Density-matrix bounds for HBNH⁺ as N–B–H1 bends, (3e, 4o)

The model geometry is linear, with these bond lengths in Å: B–N 1.31; B–H1 1.19; N–H2 1.02. From there the angle N–B–H1 is set to θ = 90°, 105°, 120°, 135°, 150°, 165° and 180°, the two arms turning rigidly. At each point H is the Coulomb Hamiltonian of 3 electrons in the 4 natural orbitals of a ²A″ CASSCF/STO-3G solution, with 5 inner orbitals (5 a′) kept full. This finite model is defined by its integrals in double precision, and its lower bounds say nothing about the continuum.

Orbitals at 165° (Cs labels; main atomic weights):
1 (a′): in-plane π(B–N); N 2p 72%, B 2p 25%
2 (a″): π(B–N); N 2p 84%, B 2p 16%
3 (a′): in-plane π*(B–N); B 2p 70%, N 2p 26%
4 (a″): π*(B–N); B 2p 84%, N 2p 16%

E(θ) is H's lowest doublet eigenvalue, in millihartree (mEh) from −78.955 hartree. The correlation energy will mean its depth below Φ, the high-spin determinant of these orbitals with most weight in that state. How do the lower bounds hold up along this path, and what do they prove about its shape?

Energy bounds are rounded outwards (lower ones down, upper ones up). The gaps and percentages that follow come from the printed numbers, and are rounded up where marked ≤.

⟨H⟩ is linear in the one- and two-electron density matrices (the moments), so its minimum under conditions that every state obeys is a lower bound, here certified in interval arithmetic. The minimizing moments are called the optimum. With annihilators a, occupations n = a†a and their total N, ⟨B†B⟩ ≥ 0 for any linear combination B of monomials aa (D), a†a† (Q) or a†a (G). For aaa (T1) or a†aa (T2), the three-electron terms cancel in ⟨B†B + BB†⟩ ≥ 0. With S_z = S = 1/2, the sum rules are ⟨X(N↑ − 2)⟩ = ⟨X(N↓ − 1)⟩ = ⟨XS₊⟩ = 0 for X = 1 or a†a.

Full CI gives the trial state Ψ (²A″), which is numerically exact, so the gaps below are the lower bounds' own slack.
θ | natural occupations | weight of Φ | correlation energy | E ≤
90° | 1.80 0.99 0.20 0.01 | 0.88 | 68.7 | 69.056
105° | 1.85 0.99 0.15 0.02 | 0.91 | 59.3 | 32.612
120° | 1.89 0.99 0.11 0.02 | 0.93 | 50.0 | 5.521
135° | 1.91 0.99 0.09 0.02 | 0.95 | 42.6 | −13.810
150° | 1.93 0.99 0.07 0.01 | 0.96 | 37.1 | −26.526
165° | 1.94 0.99 0.06 0.01 | 0.96 | 33.3 | −33.442
180° | 1.94 0.99 0.05 0.01 | 0.96 | 31.9 | −35.458

Lower bounds, with each gap as a share of the correlation energy:
θ | DQ | DQG | DQG+T1 | DQG+T1+T2
90° | 12.0 (83%) | 67.676 (2.0%) | 68.838 (0.32%) | 69.055 (≤ 0.0015%)
105° | −8.3 (69%) | 32.312 (0.51%) | 32.608 (0.0067%) | 32.611 (≤ 0.0017%)
120° | −27.7 (66%) | 5.340 (0.36%) | 5.520 (≤ 0.0020%) | 5.520 (≤ 0.0020%)
135° | −43.6 (70%) | −13.945 (0.32%) | −13.811 (≤ 0.0024%) | −13.811 (≤ 0.0024%)
150° | −53.6 (73%) | −26.633 (0.29%) | −26.527 (≤ 0.0027%) | −26.527 (≤ 0.0027%)
165° | −58.6 (76%) | −33.530 (0.26%) | −33.443 (≤ 0.0031%) | −33.443 (≤ 0.0031%)
180° | −61.0 (80%) | −35.805 (1.1%) | −35.518 (0.19%) | −35.459 (≤ 0.0032%)
mean seconds | 0.03 | 0.06 | 0.09 | 0.2

Next is the DQG optimum, uncertified. An eigenvalue is the least value of a condition's mean square over B with coefficients of norm 1 (– if above −10⁻⁵). At 90° and 180° another doublet is so close that the optimum may resemble a mixture of states.
θ | DQG gap | largest difference from Ψ's occupations | T1 eigenvalue | T2 eigenvalue | gap closed by T1
90° | 1.380 | 0.23 | −0.0055 | −0.0074 | 84%
105° | 0.300 | 0.0076 | −0.0013 | −0.0016 | 99%
120° | 0.181 | 0.0013 | −0.00072 | −0.00087 | 99.4%
135° | 0.135 | 0.0004 | −0.00045 | −0.00053 | 99.3%
150° | 0.107 | 0.0002 | −0.00032 | −0.00036 | 99.1%
165° | 0.088 | 0.0002 | −0.00031 | −0.00034 | 99%
180° | 0.347 | 0.49 | −0.0015 | −0.0027 | 83%

At 90°, where the DQG gap is largest in mEh, Ψ has the leading weights |2100⟩ 0.883, |0120⟩ 0.083, |1110⟩ 0.020 (digits are occupations of that point's natural orbitals, in order). The DQG optimum violates T1, for example on orbitals 1 [in-plane π(B–N)], 3 [in-plane π*(B–N)] and 4 [π*(B–N)]. Take B₁ = a₄↓a₄↑a₁↑ and B₂ = a₃↓a₃↑a₁↑ (braces are anticommutators).
rounded mean of | Ψ | DQG
{B₁†, B₁} = n₁↑n₄↑n₄↓ + (1−n₁↑)(1−n₄↑)(1−n₄↓) = 1 − n₁↑ − n₄↑ − n₄↓ + n₁↑n₄↑ + n₁↑n₄↓ + n₄↑n₄↓ | 0.0858 | 0.0672
{B₂†, B₂} = n₁↑n₃↑n₃↓ + (1−n₁↑)(1−n₃↑)(1−n₃↓) | 0.0011 | 0.0004
{B₁†, B₂} = [n₁↑ + (1−n₁↑)]a†₄↑a†₄↓a₃↓a₃↑ = a†₄↑a†₄↓a₃↓a₃↑ | 0.0090 | 0.0113
In the last column the cross term's size exceeds the Cauchy–Schwarz limit √(0.0672×0.0004) = 0.0052. For B = B₁ − 4B₂, ⟨B†B + BB†⟩ = 0.0672 + 16×0.0004 − 8×0.0113 = −0.0168, against 0.0314 in Ψ. Alone, this 2×2 block gives E ≥ 67.804, closing 9.3% of the gap.

At 165°, Ψ has the leading weights |2100⟩ 0.963, |0120⟩ 0.019, |1011⟩ 0.011. The DQG optimum violates T1, for example on orbitals 1 [in-plane π(B–N)], 2 [π(B–N)], 3 [in-plane π*(B–N)] and 4 [π*(B–N)]. Take B₁ = a₄↑a₃↓a₃↑, B₂ = a₃↑a₂↑a₁↓ and B₃ = a₃↓a₂↑a₁↑.
rounded mean of | Ψ | DQG
{B₁†, B₁} = n₃↑n₃↓n₄↑ + (1−n₃↑)(1−n₃↓)(1−n₄↑) = 1 − n₃↑ − n₃↓ − n₄↑ + n₃↑n₃↓ + n₃↑n₄↑ + n₃↓n₄↑ | 0.964462 | 0.964168
{B₂†, B₂} = n₁↓n₂↑n₃↑ + (1−n₁↓)(1−n₂↑)(1−n₃↑) | 0.007370 | 0.007462
{B₃†, B₃} = n₁↑n₂↑n₃↓ + (1−n₁↑)(1−n₂↑)(1−n₃↓) | 0.005058 | 0.005154
{B₁†, B₂} = [n₃↑ + (1−n₃↑)]a†₃↓a†₄↑a₂↑a₁↓ = a†₃↓a†₄↑a₂↑a₁↓ | 0.082278 | 0.083166
{B₁†, B₃} = −[n₃↓ + (1−n₃↓)]a†₃↑a†₄↑a₂↑a₁↑ = −a†₃↑a†₄↑a₂↑a₁↑ | −0.061662 | −0.063192
{B₂†, B₃} = [n₂↑ + (1−n₂↑)]a†₁↓a†₃↑a₃↓a₁↑ = a†₁↓a†₃↑a₃↓a₁↑ | −0.004635 | −0.004720
For B = B₁ − 8B₂ + 5B₃, the last column gives ⟨B†B + BB†⟩ = 0.964168 + 64×0.007462 + 25×0.005154 − 16×0.083166 − 10×0.063192 + 80×0.004720 = −0.014390, against 0.000324 in Ψ. Alone, this 3×3 block gives E ≥ −33.503, closing 31% of the gap.

At 180°, Ψ has the leading weights |2100⟩ 0.965, |0120⟩ 0.017, |1011⟩ 0.012. The DQG optimum violates T1, for example on orbitals 1, 2 [π(B–N)] and 3, 4 [π*(B–N)]. Take B₁ = a₄↑a₂↑a₁↓ and B₂ = a₃↑a₁↓a₁↑.
rounded mean of | Ψ | DQG
{B₁†, B₁} = n₁↓n₂↑n₄↑ + (1−n₁↓)(1−n₂↑)(1−n₄↑) = 1 − n₁↓ − n₂↑ − n₄↑ + n₁↓n₂↑ + n₁↓n₄↑ + n₂↑n₄↑ | 0.0030 | 0.0024
{B₂†, B₂} = n₁↑n₁↓n₃↑ + (1−n₁↑)(1−n₁↓)(1−n₃↑) | 0.0010 | −0.0001
{B₁†, B₂} = −[n₁↓ + (1−n₁↓)]a†₂↑a†₄↑a₃↑a₁↑ = −a†₂↑a†₄↑a₃↑a₁↑ | −0.0017 | −0.0012
The last column's −0.0001 for B₂ is already impossible, and the cross term makes it worse. For B = B₁ + 2B₂, ⟨B†B + BB†⟩ = 0.0024 − 4×0.0001 − 4×0.0012 = −0.0028, against 0.0002 in Ψ. Alone, this 2×2 block gives E ≥ −35.748, closing 16% of the gap.

One point's lower bound and another's upper bound enclose E(90°) − E(180°), which the trial energies put at 104.514.
conditions | at least | at most | width over that
DQG | 67.676 − (−35.458) = 103.134 | 69.056 − (−35.805) = 104.861 | 1.7%
DQG+T1 | 68.838 − (−35.458) = 104.296 | 69.056 − (−35.518) = 104.574 | 0.27%
DQG+T1+T2 | 69.055 − (−35.458) = 104.513 | 69.056 − (−35.459) = 104.515 | 0.0019%
DQG proves that 180° is the lowest of these points in this orbital space, whereas DQ cannot rule out 135°, 150° or 165°.